A donor in an oblate valley and a magnetic field

The masses along x, y and z are 1, 1 and 0.5. In effective atomic units H = ½(p_x + A_x)² + ½(p_y + A_y)² + p_z² − 1/r, with A = ½(−y, x, 0) for a field B = 1. Enclose E, the lowest level with L_z = m = −2 and even parity under z → −z, in the 3D continuum.

Bounds are rounded outwards (lower ones down, upper ones up). Gaps and percentages come from the printed numbers.

Without the attraction the spectrum starts at E₀ = 0.5, the lowest Landau level.

Lowering every inverse mass to 1 and dropping the harmonic term leaves a Coulomb level with n = 3, so E ≥ −1/(2·1·3²) − 1 ≥ −1.0556. From above, the trial function r² e^(−λr) with nℓ = 3d has ⟨H⟩ = (4/7)λ² − (1/3)λ − 1 + 1.5/λ², and λ = 1.4 gives E ≤ 0.4187.

To prove E ≥ ε, show that H − ε has no negative eigenvalue. For a share t of the kinetic energy, write H − ε = [t(p² + λ²)/2 − 1/r] + W. The bracket is diagonal in the Sturmians, which are Coulomb functions with the common exponent λ and ⟨1/r⟩ = 1. Its entries are tλn − 1, with n = radial nodes + ℓ + 1, so only the first few are negative. W is a sum of squares ‖Xψ‖². Projecting each Xψ on a few Sturmians can only lower it, and leaves a finite matrix (Bazley–Fox).

Take t = 1, λ = 0.16 and ε = −1.0129, so that W = 0.125(x² + y²) + 0.5p_z² + 0.0001. Drop the last term, which is positive. Let c₁ to c₈ be ψ's coefficients on (nℓ) = 3d, 4d, 5d, 5g, 6d, 6g, 7d, 7g. The bracket is nonnegative on all others, and on these it gives
  −0.52c₁² − 0.36c₂² − 0.2c₃² − 0.2c₄² − 0.04c₅² − 0.04c₆² + 0.12c₇² + 0.12c₈².
Projected on n ≤ 5, the term in x² + y² adds
  1099(c₁ − (√6/2)c₂ + (√21/7)c₃ − (5√7/42)c₄ − (√14/28)c₅ + (√70/84)c₆)²
  + 1648(c₂ − (3√14/7)c₃ + (5√42/189)c₄ + (3√21/14)c₅ − 0.3524c₆ − (√21/21)c₇ + 0.1271c₈)²
  + 952.1(c₃ − (31√6/52)c₅ + (3√6/13)c₇)²
  + 1102(c₄ − (7√10/26)c₆ + (2√55/65)c₈)²
  + 221.8(c₅ − (2/3)c₇)²
  + 710.1(c₆ − (√22/11)c₈)².
The term in p_z² adds
  0.03333(c₁ + (2√6/15)c₂ − (√21/21)c₃ − (4√7/7)c₄ − (√14/35)c₅ − (2√70/35)c₆)²
  + 0.03200(c₂ − (√21/14)c₅ − (√105/7)c₆)².
The sum has the diagonal 1099, 3296, 5661, 1259, 3861, 1724, 481, 213. Eliminating c₈ down to c₁ gives the pivots 213, 472, 88.2, 385, 6.91, 181, 75.5, 5.50. With no negative pivots, E ≥ −1.0129.

Now every square is projected on n ≤ N + 1 and ℓ ≤ max ℓ + 1. The upper bound is Rayleigh–Ritz's on n ≤ N, with its own λ, and both are checked in interval arithmetic.
N | max ℓ | functions | λ | t | lower | upper | gap/binding | seconds, given λ
3 | 2 | 1 | 1.7 | 0.13 | 0.117 | 0.42 | 0.95 | 0.05
4 | 3 | 2 | 1.7 | 0.12 | 0.133 | 0.35 | 0.68 | 0.05
5 | 4 | 4 | 1.5 | 0.12 | 0.161 | 0.237 | 0.24 | 0.05
7 | 6 | 9 | 1.5 | 0.12 | 0.1765 | 0.202 | 0.080 | 0.06
9 | 8 | 16 | 1.5 | 0.12 | 0.1806 | 0.1899 | 0.029 | 0.06
12 | 11 | 30 | 2 | 0.09 | 0.18201 | 0.1846 | 0.0082 | 0.07
16 | 15 | 56 | 2 | 0.09 | 0.182517 | 0.18288 | 0.0011 | 0.07
22 | 19 | 108 | 2.5 | 0.068 | 0.1825745 | 0.182629 | 1.7e-4 | 0.1
30 | 23 | 198 | 3 | 0.052 | 0.1825816 | 0.1825903 | 2.7e-5 | 0.2
42 | 29 | 378 | 3 | 0.052 | 0.182582596 | 0.18258321 | 1.9e-6 | 0.4
57 | 37 | 684 | 4 | 0.033 | 0.182582655 | 0.182582676 | 6.6e-8 | 1
The binding energy obeys 0.317417324 ≤ E₀ − E ≤ 0.317417345, and relative gaps use its lower end. The earlier lower bounds fall short of the best upper one by 390% (heaviest mass) and 377% (the worked projection).

At N = 30 and ε = 0.1825816, W = 0.474|p_x − ip_y − ½i(x − iy)|² + 0.0065(x² + y²) + 0.974p_z² + 0.0054184. Without the term in |p_x − ip_y − ½i(x − iy)|², the bound is 0.00; without x² + y², the bound is 0.146; without p_z², the bound is 0.05.

Keeping only the lowest angular momenta, at N = 30 and the same λ, with t searched afresh:
max ℓ | its weight in ψ at N = 57 (uncertified) | lower | upper
2 | 0.7822 | 0.142 | 0.33
4 | 0.1591 | 0.169 | 0.222
6 | 0.0417 | 0.1782 | 0.196
8 | 0.0118 | 0.1811 | 0.1875
10 | 0.0035 | 0.18211 | 0.1845

The best Ritz function's moments (uncertified), with the first trial's in brackets, are ⟨1/r⟩ ≈ 0.380 (0.467), ⟨x² + y²⟩ ≈ 5.49 (6.12), ⟨z²⟩ ≈ 4.95 (1.02), ⟨p_x² + p_y²⟩ ≈ 1.64 (1.68) and ⟨p_z²⟩ ≈ 0.0546 (0.280).

Varying B:
B | E₀ | binding at least | at most
0.3 | 0.15 | 0.19554 | 0.19555
0.7 | 0.35 | 0.27496 | 0.27499
1 | 0.5 | 0.31741 | 0.31742
1.4 | 0.7 | 0.36323 | 0.36324

The sector's lowest level of H + gp_z² is concave in g, and its slope is the mean ⟨p_z²⟩. So the chords between lower bounds at ±g and E ≤ 0.182582676 enclose that mean.
g | lower at g | lower at −g | mean ≥ | ≤
0.3 | 0.197193765 | 0.163670994 | 0.048 | 0.064
0.03 | 0.184200770 | 0.180923047 | 0.0539 | 0.0554
0.003 | 0.182746298 | 0.182418597 | 0.05454 | 0.05470